Testing the textbook uncertainty estimate for a sextic-plus-octic potential in five dimensions

(a) A particle in five dimensions has H = −∇² + V with V = r⁸ − 2r⁶ (ħ²/2m = 1). E₀ is its lowest energy. The kinetic energy here is at least 4⟨1/r⟩². Let C be the minimum over s > 0 of F = 4/s² + V(s). Prove or refute the claim E₀ ≥ C.
(b) E₀ is its lowest energy with angular momentum ℓ = 2. The kinetic energy here is at least 16⟨1/r⟩². Let C be the minimum over s > 0 of F = 16/s² + V(s). The rest is as in (a).
(c) E₀ is its lowest energy with angular momentum ℓ = 3. The kinetic energy here is at least 25⟨1/r⟩². Let C be the minimum over s > 0 of F = 25/s² + V(s). The rest is as in (a).

Bounds, including those on C, are rounded outwards (lower ones down, upper ones up). Gaps and percentages come from the rounded numbers as printed.

(a) The ground state has no node, so work among radial states. Here ∇²ψ = ψ″ + 4ψ′/r, with weight r⁴.

Jensen's inequality would settle it if V were convex in 1/r, but −2r⁶ is concave in it. Here F = s⁸ − 2s⁶ + 4/s², and
  s²(F − 4/5) = s¹⁰ − 2s⁸ − 4s²/5 + 4 = s²(s² − 5/3)²(s⁴ + 4s²/3 + 5/3) + (50/27)(s² − 733/500)² + 2711/135000 ≥ 0
while F(5/4) = 390625/65536 − 15625/2048 + 64/25 < 0.90. So C is at most that, and at least 4/5 = 0.8.

For real W(r), integrating ‖ψ′ + Wψ‖² by parts gives H = A†A + U, with A = d/dr + W and U = V + div W − W², where div W = W′ + 4W/r (it is enough to treat ψ that vanish near r = 0). As A†A ≥ 0, E₀ ≥ inf U, and a number lies under U if the difference can be written with no negative term. With W = ar, U = r⁸ − 2r⁶ − a²r² + 5a, and inf U is largest near a = 1.48. For W = r,
  div W = 5 and W² = r²
  U = r⁸ − 2r⁶ − r² + 5
  U − 7/4 = r⁸ − 2r⁶ − r² + 13/4 = (r⁴ − r² − 1)² + (r² − 3/2)² ≥ 0
so E₀ ≥ 7/4 = 1.75. That exceeds C, so the claim is true here.

Upper bound. The mean energy of any trial state is at least E₀. The state ψ = e^(−ar²/2) has ⟨rⁿ⁺²⟩/⟨rⁿ⟩ = (n + 5)/(2a), and kinetic energy 5a/2. So ⟨H⟩ = 5a/2 + 3465/(16a⁴) − 315/(4a³), which has a minimum near a = 2.54, and a = 3 gives E₀ ≤ 15/2 + 385/144 − 35/12 = 1045/144 < 7.26.

A more flexible state does better. Take ψ = (1 + 7r²/2)φ with φ = e^(−7r²/4), so that ψ′/φ = 7r/2 − 49r³/4. Averaging over the normalized φ², ⟨rⁿ⁺²⟩/⟨rⁿ⟩ = (n + 5)/7, so ⟨r²⟩ = 5/7, ⟨r⁴⟩ = 5/7, ⟨r⁶⟩ = 45/49, ⟨r⁸⟩ = 495/343, ⟨r¹⁰⟩ = 6435/2401 and ⟨r¹²⟩ = 96525/16807. Then
  norm = ⟨49r⁴/4 + 7r² + 1⟩ = 35/4 + 5 + 1 = 59/4
  kinetic = ⟨2401r⁶/16 − 343r⁴/4 + 49r²/4⟩ = 2205/16 − 245/4 + 35/4 = 1365/16
  potential = ⟨49r¹²/4 − 35r¹⁰/2 − 13r⁸ − 2r⁶⟩ = 96525/1372 − 32175/686 − 6435/343 − 90/49 = 3915/1372
and E₀ ≤ (1365/16 + 3915/1372)/(59/4) < 5.98.

So 1.75 ≤ E₀ ≤ 5.98, a gap of 58% of the zero-point energy (7.24). Numerically (uncertified) E₀ ≈ 5.551. On the same scale the lower bound misses it by 53%, and the upper bounds 7.26 and 5.98 by 24% and 5.9%. C ≈ 0.851 lies below the numerical E₀ by 65% of that scale.

(b) Writing ψ = r²Yf(r), with Y a spherical harmonic, makes f a radial function in 9 dimensions, with ∇²f = f″ + 8f′/r and weight r⁸.

Jensen's inequality would settle it if V were convex in 1/r, but −2r⁶ is concave in it. Here F = s⁸ − 2s⁶ + 16/s², and
  s²(F − 123/16) = s¹⁰ − 2s⁸ − 123s²/16 + 16 = s²(s² − 11/6)²(s⁴ + 5s²/3 + 11/4) + (121/27)(s² − 3657/1936)² + 887/92928 ≥ 0
while F(4/3) = 65536/6561 − 8192/729 + 9 = 50857/6561 < 7.8. So C is at most that, and at least 123/16 > 7.6.

For real W(r), integrating ‖f′ + Wf‖² by parts gives H = A†A + U, with A = d/dr + W and U = V + div W − W², where div W = W′ + 8W/r (it is enough to treat f that vanish near r = 0). With W = ar, U = r⁸ − 2r⁶ − a²r² + 9a, and inf U is largest near a = 2.38. For W = 2r,
  div W = 18 and W² = 4r²
  U = r⁸ − 2r⁶ − 4r² + 18
  U − 77/8 = r⁸ − 2r⁶ − 4r² + 67/8 = (r⁴ − r² − 3/2)² + 2(r² − 7/4)² ≥ 0
so E₀ ≥ 77/8 > 9.6. That exceeds C, so the claim is true here.

Upper bound. The state f = e^(−ar²/2) has ⟨rⁿ⁺²⟩/⟨rⁿ⟩ = (n + 9)/(2a), and kinetic energy 9a/2. So ⟨H⟩ = 9a/2 + 19305/(16a⁴) − 1287/(4a³), which has a minimum near a = 3.27, and a = 3 gives E₀ ≤ 27/2 + 715/48 − 143/12 = 791/48 < 16.5.

So 9.6 ≤ E₀ ≤ 16.5, a gap of 43% of the height above the bottom of the well (16.1). Numerically (uncertified) E₀ ≈ 14.40. On the same scale the lower bound misses it by 30%, and the upper by 13%. C ≈ 7.70 lies below the numerical E₀ by 42% of that scale.

(c) Writing ψ = r³Yf(r), with Y a spherical harmonic, makes f a radial function in 11 dimensions, with ∇²f = f″ + 10f′/r and weight r¹⁰.

Jensen's inequality would settle it if V were convex in 1/r, but −2r⁶ is concave in it. Here F = s⁸ − 2s⁶ + 25/s², and
  s²(F − 49/4) = s¹⁰ − 2s⁸ − 49s²/4 + 25 = s²(s² − 2)²(s⁴ + 2s² + 4) + 8(s² − 113/64)² + 31/512 ≥ 0
while F(7/5) = 5764801/390625 − 235298/15625 + 625/49 < 12.46. So C is at most that, and at least 49/4 = 12.25.

For real W(r), integrating ‖f′ + Wf‖² by parts gives H = A†A + U, with A = d/dr + W and U = V + div W − W², where div W = W′ + 10W/r (it is enough to treat f that vanish near r = 0). With W = ar, U = r⁸ − 2r⁶ − a²r² + 11a, and inf U is largest near a = 2.77. For W = 3r,
  div W = 33 and W² = 9r²
  U = r⁸ − 2r⁶ − 9r² + 33
  U − 119/8 = r⁸ − 2r⁶ − 9r² + 145/8 = (r² − 2)²(r⁴ + 2r² + 2) + 2(r² − 9/4)² ≥ 0
so E₀ ≥ 119/8 > 14.87. That exceeds C, so the claim is true here.

Upper bound. Take f = φ = r^(9/2) e^(−3r²), so that f′/φ = 9/(2r) − 6r. Averaging over the normalized φ², ⟨rⁿ⁺²⟩/⟨rⁿ⟩ = (n + 20)/12, so ⟨1/r²⟩ = 2/3, ⟨r²⟩ = 5/3, ⟨r⁶⟩ = 55/9 and ⟨r⁸⟩ = 715/54. Then
  kinetic = ⟨36r² − 54 + 81/(4r²)⟩ = 60 − 54 + 27/2 = 39/2
  potential = ⟨r⁸ − 2r⁶⟩ = 715/54 − 110/9 = 55/54
and E₀ ≤ 39/2 + 55/54 = 554/27 < 20.52.

So 14.87 ≤ E₀ ≤ 20.52, a gap of 26% of the height above the bottom of the well (21.7). Numerically (uncertified) E₀ ≈ 20.026. On the same scale the lower bound misses it by 24%, and the upper by 2.3%. C ≈ 12.449 lies below the numerical E₀ by 35% of that scale.